LiH³⁺ along a magnetic field of 2.4e8 T

Nuclei of charges 3 and 1 are fixed on the z axis at −0.2 and 0.2, at distances r₁ and r₂ from the electron. In atomic units the nonrelativistic electron has H = ½(p + A)² − 500 − 3/r₁ − 1/r₂, with A = 500(−y, x, 0), so B = 1000, and the lowest Landau level is at 0. In the 3D continuum, enclose E, the lowest level with L_z = −2.

Bounds, including those on constants and percentages, are rounded outwards (lower ones down, upper ones up), as are the least and greatest depths. Gaps and percentages come from the printed numbers.

A share 0.034 of p²/2 holds the united charge's level n = 3 at −(8/9)/0.034, and lowers the Landau level by 1500(1 − √0.966) ≈ 25.7, so E ≥ −51.9.

The Landau level n costs 1000n. Let Vₙ(z) be the attraction's element between levels 0 and n. A unit charge at the origin has V₀ = √500·[(3 − 4ζ² + 4ζ⁴)g + 6ζ − 4ζ³]/8, with ζ = √500·|z| and g = √π exp(ζ²) erfc ζ. That peaks at (3/8)√(500π) ≤ 14.87, where (Vₙ/V₀)² = 1/12, 3/128 and 5/512 for n = 1, 2, 3, and falls as 1/|z| − 0.003/|z|³. On n ≥ 1, a computed matrix norm gives 1/r ≤ 0.53n√B, so the attraction uses at most 4·0.53/√1000 ≤ 0.068 of those levels' cost. Completing the square on them puts E between the lowest levels of the 1D wells V₀ (of all the nuclei) and
  W = V₀ + Y/0.932,  Y = Σ Vₙχₙ over all n ≥ 1.
Freezing z gives χₙ = Vₙ/(1000n), and Schur's test allows the smoothed χₙ = (1000n + ½p_z²)⁻¹Vₙ. The table's Y is summed from unrounded Vₙ.
z | axial attraction | V₀ | V₁ | V₂ | frozen Y | smoothed Y
−0.2 | ∞ | 47.0 | 12.9 | 6.8 | 0.20 | 0.16
0 | 20.0 | 18.7 | 0.667 | 0.054 | 4.5e-4 | 5.1e-4
0.2 | ∞ | 22.2 | 4.37 | 2.3 | 0.023 | 0.019
0.22 | 57.1 | 21.1 | 3.70 | 1.7 | 0.016 | 0.014
0.24 | 31.8 | 19.1 | 2.61 | 1.0 | 0.0074 | 0.0075
0.28 | 18.8 | 15.4 | 1.19 | 0.29 | 0.0015 | 0.0017
0.36 | 11.6 | 11.0 | 0.317 | 0.033 | 1.0e-4 | 1.2e-4
0.6 | 6.25 | 6.19 | 0.0351 | 6.8e-4 | 1.2e-6 | 1.3e-6
1.8 | 2.13 | 2.12 | 0.00107 | 1.4e-6 | 1.1e-9 | 1.1e-9

The nodes of u″ = −q²u, q² = 2(depth + ε), count the levels below ε. Take ε = −26.6 with the frozen W's greatest depth in each step, and ε = −20.3 with V₀'s least. Start from u′/u = 5.12 and 6.37, for the depths 13.5 and 0 further left, and carry q and u′/u unrounded.
z | greatest | q | final u′/u | least | q | final u′/u
−0.44 to −0.36 | 18.8 | 3.95i | 4.53 | 13.4 | 3.71i | 4.98
−0.36 to −0.31 | 24.6 | 2.00i | 3.86 | 18.7 | 1.79i | 4.12
−0.31 to −0.28 | 29.8 | 2.53 | 3.29 | 24.4 | 2.86 | 3.44
−0.28 to −0.25 | 36.8 | 4.52 | 2.43 | 29.6 | 4.31 | 2.61
−0.25 to −0.23 | 42.1 | 5.57 | 1.72 | 36.6 | 5.71 | 1.86
−0.23 to −0.2 | 47.3 | 6.43 | 0.441 | 41.9 | 6.57 | 0.516
−0.2 to −0.17 | 47.3 | 6.43 | −0.805 | 42.3 | 6.63 | −0.809
−0.17 to −0.15 | 42.5 | 5.64 | −1.47 | 37.2 | 5.81 | −1.51
−0.15 to −0.12 | 37.4 | 4.65 | −2.22 | 30.6 | 4.54 | −2.24
−0.12 to −0.09 | 30.8 | 2.90 | −2.65 | 25.8 | 3.32 | −2.75
−0.09 to −0.04 | 26 | 1.10i | −2.98 | 20.9 | 1.10 | −3.26
−0.04 to 0.05 | 21 | 3.35i | −2.71 | 17.4 | 2.41i | −3.87
0.05 to 0.2 | 22.3 | 2.93i | −2.42 | 17.3 | 2.45i | −6.75
Beyond 0.2 the depths 22.3 and 0 add a node if u′/u < −2.93 and −6.37. With 0 and 1 nodes, −26.6 ≤ E ≤ −20.3.

With fine steps, and χ₁ to χ_N smoothed and used in the trial f(z)(|0⟩ + Σχₙ|n⟩):
N | lower | upper | gap/binding | seconds
0 | −23.608 | −23.564 | 0.19% | 0.5
1 | −23.6046 | −23.5949 | 0.041% | 0.5
3 | −23.6042 | −23.5988 | 0.023% | 0.5
10 | −23.6042 | −23.5993 | 0.021% | 0.5
40 | −23.6042 | −23.5993 | 0.021% | 0.5
Relative gaps use the electron's binding energy at the best upper bound, 23.5993, or about 642 eV. The adiabatic approximation, which keeps V₀ alone, has its level between −23.5660 and −23.5649. So the fine steps account for a gap of at most 0.0047%, and that approximation misses between 0.14% and 0.17% of the binding. The binding energy is overstated 2.2 times by the shared kinetic energy.

The adiabatic state has ⟨V₀⟩ ≈ 28.5, ⟨z⟩ ≈ −0.17 and √⟨z²⟩ ≈ 0.240 (uncertified), and rms distance from the axis √(6/1000) ≈ 0.0775.

At spacing R the nuclei repel with 3/R:
R | E from | to | total from | to
0.1 | −28.457 | −28.449 | 1.543 | 1.551
0.2 | −26.529 | −26.523 | −11.529 | −11.523
0.3 | −24.818 | −24.812 | −14.818 | −14.812
0.4 | −23.605 | −23.599 | −16.105 | −16.099
0.6 | −22.324 | −22.318 | −17.324 | −17.318
0.8 | −21.778 | −21.772 | −18.028 | −18.022
1.6 | −21.093 | −21.088 | −19.218 | −19.213
These points don't bracket a minimum. A lone Li²⁺ with L_z = −2 has its lowest level between −20.462 and −20.457, below every total here.